Limits on short-range order in an alloy on the centred rectangular lattice

The infinite centred rectangular lattice consists of the integer points (x, y) with x + y even, with metric R² = x² + 2y². A fraction θ of the sites hold solute atoms (n = 1), and the rest host atoms (n = 0). Each symmetry class of pairs has a mean P = ⟨nᵢnⱼ⟩ and a Warren–Cowley parameter α = (P − θ²)/(θ − θ²).

class | R² | example | pairs per site
1 | 3 | (0,0) to (1,1) | 2
2 | 4 | (0,0) to (2,0) | 1
3 | 8 | (0,0) to (0,2) | 1
4 | 11 | (0,0) to (3,1) | 2

Bound α₄ from both sides, over all arrangements with (θ, α₁, α₂, α₃) = (1/3, 0.3, −0.4, 0.6), (1/6, 0.05, 0.15, 0.15), (1/2, 0.6, 0.2, 0.4), (1/2, 0.1, −0.7, −0.15), (1/3, −0.5, 0.4, 0.1), (1/4, −0.25, −0.15, 0.1), (1/4, 0.05, 0.35, −0.3), (1/3, 0.5, 0.05, 0.3) or (1/6, 0.5, 0.3, 0.5).

An inequality that holds in every state of a small cluster can be averaged over all the cluster's symmetry images. That makes it a linear constraint on the moments (θ, P₁, P₂, P₃, P₄) in any configuration, periodic or not. Below, a, b, c, … are the values on a cluster's sites, in order, and brackets give the classes of their pairs. Coexisting domains of periodic structures attain any weighted mean of their moments.

For (1/3, 0.3, −0.4, 0.6), P = (1 + 2α)/9.
Trivially P₁ ≥ 0, so α₁ ≥ −1/2. Let I be solute atoms only where x ≡ 0 mod 4 (4-site cell), with moments (1/4, 0, 0, 1/4, 0). Let II be solute atoms only where x ≡ 0 mod 2 (2-site cell), with moments (1/2, 0, 1/2, 1/2, 0). The mixture (2/3) I + (1/3) II attains it.
On the pair a (0,0), b (1,1) [in class 1], L₁ = ⟨b(1−a)⟩ = θ − P₁ ≥ 0.
P₁ = θ − L₁ ≤ 1/3, so α₁ ≤ 1. Let III be the pure host, with moments (0, 0, 0, 0, 0). Let IV be the pure solute, with moments (1, 1, 1, 1, 1). The mixture (2/3) III + (1/3) IV attains it.

Now fix α₁ = 0.3, so that P₁ = 8/45.
On the triangle a (0,0), b (2,0), c (1,1) [ac, bc in class 1; ab in 2], the integer N = a+b−c has ⟨N⟩ = θ and ⟨N²⟩ = 3θ − 4P₁ + 2P₂, so N(N−1) ≥ 0 gives L₂ = θ − 2P₁ + P₂ ≥ 0.
P₂ = 2P₁ + L₂ − θ ≥ 1/45, so α₂ ≥ −2/5. Let V be solute atoms only where x ≡ 0, 1 mod 5 (5-site cell), with moments (2/5, 1/5, 0, 2/5, 0). The mixture (1/5) III + (7/9) V + (1/45) IV attains it.
On (0,0), (2,0) [in class 2], L₃ = ⟨b(1−a)⟩ = θ − P₂ ≥ 0.
P₂ = θ − L₃ ≤ 1/3, so α₂ ≤ 1. The mixture (23/45) III + (14/45) II + (8/45) IV attains it.

Now fix α₂ = −0.4, so that P₁ = 8/45 and P₂ = 1/45.
On (0,0), (1,1), (0,2) [ab, bc in 1; ac in 3], (a−b+c)(a−b+c−1) ≥ 0 gives L₄ = θ − 2P₁ + P₃ ≥ 0.
P₃ = 2P₁ + L₄ − θ ≥ 1/45, so α₃ ≥ −2/5. Let VI be solute atoms only where x − y ≡ 0 mod 4 (2-site cell), with moments (1/2, 1/4, 0, 0, 1/4). The mixture (16/45) III + (28/45) VI + (1/45) IV attains it.
On (0,0), (0,2) [in class 3], L₅ = ⟨b(1−a)⟩ = θ − P₃ ≥ 0.
P₃ = θ − L₅ ≤ 1/3, so α₃ ≤ 1. Let VII be solute atoms only where x ≡ 0, 1 mod 4 (4-site cell), with moments (1/2, 1/4, 0, 1/2, 1/4). The mixture (16/45) III + (28/45) VII + (1/45) IV attains it.

Now fix α₃ = 0.6, so that P₁ = 8/45, P₂ = 1/45 and P₃ = 11/45.
Trivially P₄ ≥ 0, so α₄ ≥ −1/2. Let VIII be solute atoms only where x − y ≡ 0 mod 3 (3-site cell), with moments (1/3, 1/6, 0, 0, 0). Let IX be solute atoms only where x ≡ 0, 1, 2 mod 6 (6-site cell), with moments (1/2, 1/3, 1/6, 1/2, 0). The mixture (7/45) III + (4/15) VIII + (4/9) V + (2/15) IX attains it.
On (−2,0), (0,0), (1,1) [bc in 1; ab in 2; ac in 4], (a+b−c)(a+b−c−1) ≥ 0 gives L₆ = θ − P₁ + P₂ − P₄ ≥ 0.
P₄ = θ − P₁ + P₂ − L₆ ≤ 8/45, so α₄ ≤ 3/10. The mixture (16/45) III + (8/45) VI + (4/9) VII + (1/45) IV attains it. These bounds on α₄ span 53% of a lone pair's range, −1/2 to 1.

For (1/6, 0.05, 0.15, 0.15), P = (1 + 5α)/36, so P₁ = 5/144, P₂ = 7/144 and P₃ = 7/144.
Trivially P₄ ≥ 0, so α₄ ≥ −1/5. Let X be solute atoms only at (0,0), with periods (2,2), (2,−2) (4-site cell), with moments (1/4, 0, 0, 0, 0). Let XI be solute atoms only where 2x − y ≡ 0, 1, 3, 4 mod 12 (12-site cell), with moments (1/3, 1/6, 1/12, 1/12, 0). The mixture (67/144) III + (19/72) X + (5/24) XI + (1/16) II attains it.
On (0,0), (3,1), (0,2) [ac in 3; ab, bc in 4], (a−b+c)(a−b+c−1) ≥ 0 gives L₇ = θ + P₃ − 2P₄ ≥ 0.
P₄ = (θ + P₃ − L₇)/2 ≤ 31/288, so α₄ ≤ 23/40. Let XII be solute atoms only where 3x − y ≡ 0 mod 8 (4-site cell), with moments (1/4, 0, 0, 0, 1/8). Let XIII be solute atoms only where x ≡ 0 mod 3 (3-site cell), with moments (1/3, 0, 0, 1/3, 1/3). Let XIV be solute atoms only where y ≡ 0, 1 mod 4 (4-site cell), with moments (1/2, 1/4, 1/2, 0, 1/4). The mixture (25/48) III + (7/36) XII + (7/48) XIII + (1/24) VI + (7/72) XIV attains it. These bounds on α₄ span 65% of a lone pair's range, −1/5 to 1.

For (1/2, 0.6, 0.2, 0.4), P = (1 + α)/4, so P₁ = 2/5, P₂ = 3/10 and P₃ = 7/20.
On the sites of L₆, (a−b+c)(a−b+c−1) ≥ 0 gives L₈ = θ − P₁ − P₂ + P₄ ≥ 0.
P₄ = P₁ + P₂ + L₈ − θ ≥ 1/5, so α₄ ≥ −1/5. Let XV be solute atoms only where x − y ≡ 0, 2 mod 8 (4-site cell), with moments (1/2, 3/8, 1/4, 1/4, 1/8). The mixture (1/8) III + (3/20) IX + (3/5) XV + (1/8) IV attains it.
P₄ = θ − P₁ + P₂ − L₆ ≤ 2/5, so α₄ ≤ 3/5. The mixture (3/10) III + (3/10) VI + (1/10) VII + (3/10) IV attains it. These bounds on α₄ span 40% of a lone pair's range, −1 to 1.

For (1/2, 0.1, −0.7, −0.15), P = (1 + α)/4, so P₁ = 11/40, P₂ = 3/40 and P₃ = 17/80.
On the sites of L₆, (a+b+c−1)(a+b+c−2) ≥ 0 gives L₉ = 1 − 3θ + P₁ + P₂ + P₄ ≥ 0.
P₄ = 3θ + L₉ − 1 − P₁ − P₂ ≥ 3/20, so α₄ ≥ −2/5. The mixture (1/40) II + (23/40) VI + (1/40) VII + (3/8) IX attains it.
P₄ = θ − P₁ + P₂ − L₆ ≤ 3/10, so α₄ ≤ 1/5. Let XVI be host atoms only where x ≡ 0 mod 3 (3-site cell), with moments (2/3, 1/3, 1/3, 2/3, 2/3). The mixture (3/40) III + (23/40) VI + (9/40) VII + (3/40) XVI + (1/20) IV attains it. These bounds on α₄ span 30% of a lone pair's range, −1 to 1.

For (1/3, −0.5, 0.4, 0.1), P = (1 + 2α)/9, so P₁ = 0, P₂ = 1/5 and P₃ = 2/15.
Trivially P₄ ≥ 0, so α₄ ≥ −1/2. Let XVII be solute atoms only where y ≡ 0 mod 3 (3-site cell), with moments (1/3, 0, 1/3, 0, 0). The mixture (8/15) X + (1/5) XVII + (4/15) II attains it.
On the sites of L₆, (b+c−a)(b+c−a−1) ≥ 0 gives L₁₀ = θ + P₁ − P₂ − P₄ ≥ 0.
P₄ = θ + P₁ − P₂ − L₁₀ ≤ 2/15, so α₄ ≤ 1/10. The mixture (2/5) XIII + (3/5) XVII attains it. These bounds on α₄ span 40% of a lone pair's range, −1/2 to 1.

For (1/4, −0.25, −0.15, 0.1), P = (1 + 3α)/16, so P₁ = 1/64, P₂ = 11/320 and P₃ = 13/160.
Trivially P₄ ≥ 0, so α₄ ≥ −1/3. The mixture (37/320) III + (27/40) X + (1/16) I + (5/64) V + (11/160) II attains it.
On a (0,0), b (1,1), c (3,1), d (0,2) [ab, bd in 1; bc in 2; ad in 3; ac, cd in 4], N = a+b−c+d has ⟨N⟩ = 2θ and ⟨N²⟩ = 4θ + 4P₁ − 2P₂ + 2P₃ − 4P₄, so N(N−1) ≥ 0 gives L₁₁ = θ + 2P₁ − P₂ + P₃ − 2P₄ ≥ 0.
P₄ = (θ + 2P₁ − P₂ + P₃ − L₁₁)/2 ≤ 21/128, so α₄ ≤ 13/24. The mixture (47/320) III + (43/80) XII + (39/160) XIII + (3/320) XVII + (1/16) XIV attains it. These bounds on α₄ span 66% of a lone pair's range, −1/3 to 1.

For (1/4, 0.05, 0.35, −0.3), P = (1 + 3α)/16, so P₁ = 23/320, P₂ = 41/320 and P₃ = 1/160.
On the sites of L₁₁, N = a−b+c+d has ⟨N⟩ = 2θ and ⟨N²⟩ = 4θ − 4P₁ − 2P₂ + 2P₃ + 4P₄, so N(N−1) ≥ 0 gives L₁₂ = θ − 2P₁ − P₂ + P₃ + 2P₄ ≥ 0.
P₄ = (2P₁ + P₂ + L₁₂ − θ − P₃)/2 ≥ 1/128, so α₄ ≥ −7/24. The mixture (17/64) III + (51/160) XVII + (99/320) VIII + (3/40) XI + (1/32) XIV attains it.
P₄ = (θ + P₃ − L₇)/2 ≤ 41/320, so α₄ ≤ 7/20. The mixture (47/160) III + (2/5) XII + (3/160) XIII + (1/32) VI + (41/160) XIV attains it. These bounds on α₄ span 48% of a lone pair's range, −1/3 to 1.

For (1/3, 0.5, 0.05, 0.3), P = (1 + 2α)/9, so P₁ = 2/9, P₂ = 11/90 and P₃ = 8/45.
On a (1,−1), b (−2,0), c (0,0), d (2,0), e (4,0), f (1,1), add these lines, whose means follow the arrows:
  c + d → 2θ
  −(ac + ad + cf + df) → −4P₁
  cd − (bc + de) → −P₂
  af → P₃
  ab + ae + bf + ef → 4P₄
Over 2⁶ states the least sum is 0, so L₁₃ = 2θ − 4P₁ − P₂ + P₃ + 4P₄ ≥ 0.
P₄ = (4P₁ + P₂ + L₁₃ − 2θ − P₃)/4 ≥ 1/24, so α₄ ≥ −5/16. The mixture (1/4) III + (7/60) VIII + (2/15) XI + (1/6) IX + (1/3) XV attains it.
P₄ = θ − P₁ + P₂ − L₆ ≤ 7/30, so α₄ ≤ 11/20. The mixture (41/90) III + (14/45) VI + (4/45) VII + (1/30) XVI + (1/9) IV attains it. These bounds on α₄ span 58% of a lone pair's range, −1/2 to 1.

For (1/6, 0.5, 0.3, 0.5), P = (1 + 5α)/36, so P₁ = 7/72, P₂ = 5/72 and P₃ = 7/72.
On a (1,−1), b (−2,0), c (0,0), d (2,0), e (4,0), f (−3,1), g (−1,1), k (1,1), l (3,1), m (0,2), add:
  c + d + g + k → 4θ
  −(ac + ad + cg + ck + dk + gm + km) → −7P₁
  −(bc + de + fg + kl) → −4P₂
  ak + cm → 2P₃
  ab + ae + bk + cf + cl + dg + ek + fm + lm → 9P₄
Over 2¹⁰ states the least sum is 0, so L₁₄ = 4θ − 7P₁ − 4P₂ + 2P₃ + 9P₄ ≥ 0.
P₄ = (7P₁ + 4P₂ + L₁₄ − 4θ − 2P₃)/9 ≥ 7/648, so α₄ ≥ −11/90. The mixture (197/324) III + (5/108) XVII + (7/54) XI + (7/54) IX + (7/81) XV attains it.
P₄ = (θ + P₃ − L₇)/2 ≤ 19/144, so α₄ ≤ 3/4. The mixture (35/48) III + (1/8) VI + (1/72) XIV + (5/48) XVI + (1/36) IV attains it. These bounds on α₄ span 73% of a lone pair's range, −1/5 to 1.

The searches whose results were kept took 0.5 s.